Rydberg blockade on a 10-site patch of the honeycomb lattice, at detuning Δ = 6

10 atoms sit on a triangular grid of spacing 1 (dots are empty):
   1   2   .
 3   .   4   .
   5   6   .
 7   .   8   9
   .  10   .
A radius of 1.9 blockades 24 pairs: 1–2, 1–3, 1–4, 1–5, 2–3, 2–4, 2–6, 3–5, 3–6, 3–7, 4–5, 4–6, 4–8, 5–6, 5–7, 5–8, 6–7, 6–8, 6–9, 6–10, 7–10, 8–9, 8–10, 9–10. No such pair may be doubly excited. In units of half the Rabi frequency, H = −Σ σˣᵢ − Δk on the allowed configurations, where k counts excited atoms and Δ = 6. Bound the lowest energy E₀.

Bounds, including those on Hψ/ψ, ⟨k⟩ and the cliques' levels, are rounded outwards (lower ones down, upper ones up). Widths come from the printed bounds.

Keeping the blockade only inside the cliques {1,2,4}, {3,5,6,7}, {8,9,10} enlarges the space, which can only lower the energy. Each clique is then a superatom whose drive grows as √size, with lowest level −(6 + √(36 + 4×4))/2 > −6.606 and −(6 + √(36 + 4×3))/2 > −6.465, so E₀ ≥ −6.606 − 2×6.465 = −19.536.

Off-diagonal elements are ≤ 0, so E₀ ≥ min Hψ/ψ for any ψ > 0 (Barta). The N(k) configurations with k excitations leave at most F(k) atoms free to be excited. Take ψ = 1.95ᵏ. Then Hψ/ψ (last column) is lowest for an excited set that leaves the most free:
k | N | such a set | its free atoms | F | −k/1.95 − 6k − 1.95F ≥
0 | 1 | {} | {1…10} | 10 | −19.5
1 | 10 | {9} | {1…5,7} | 6 | −18.22
2 | 21 | {7,9} | {1,2,4} | 3 | −18.88
3 | 9 | {1,7,8} | {} | 0 | −19.54
So this ψ gives E₀ ≥ −19.54. From above, ψ = 4.6ᵏ weights the rows by N×21.16ᵏ ≈ 1, 212, 9403, 85,269. The unrounded weights give ⟨k⟩ ≥ 2.896, so E₀ ≤ −(6 + 2/4.6)⟨k⟩ ≤ −18.63.

Now let ψ be any function of k. Barta gives E₀ ≥ −19.4 if every ratio r(k) = ψ(k+1)/ψ(k) has F(k)r(k) ≤ 19.4 − 6k − k/r(k−1). Rounding each down:
  r(0) = 19.4/10 → 1.94
  r(1) = (19.4 − 6 − 1/1.94)/6 → 2.147
  r(2) = (19.4 − 12 − 2/2.147)/3 → 2.156
and finally 19.4 − 18 − 3/2.156 ≈ 0.0085 ≥ 0. This is a tridiagonal eigenproblem with squared off-diagonals (k+1)F(k) = 10, 12, 9. Rayleigh's upper bound replaces F(k) by its mean (k+1)N(k+1)/N(k), giving 10, 2²×21/10 ≈ 8.40, 3²×9/21 ≈ 3.86.

Barta's and Rayleigh's bounds, each optimized separately, with parameters counted after symmetry and widths relative to the 0.9059 that driving provably gains below −18:
  ψ(k), from the two tridiagonal eigenvalues (3 parameters): [−19.3930, −18.6477], 82%
  a factor per excited atom (10 parameters): [−19.4021, −18.8710], 59%
  × a function of k (12 parameters): [−19.1254, −18.8713], 28%
  × a factor per free atom (21 parameters): [−18.9341, −18.9036], 3.4%
  × pair factors at distance 2 in the blockade graph (33 parameters, 0.1 s): [−18.9122, −18.9055], 0.74%
  eigenvector (all 41 configurations): [−18.9060, −18.9059]

Eigenvectors also give E₀ ≥ −18.1918 at Δ = 5.75 and −19.6227 at 6.25. By concavity in Δ, the ground state's ⟨k⟩ lies between 4(18.9059 − 18.1918) = 2.8564 and 4(19.6227 − 18.9059) = 2.8672. So a measurement finds one of the 9 maximum independent sets with probability ≥ ⟨k⟩ − 2 ≥ 0.8564 (numerically 0.87).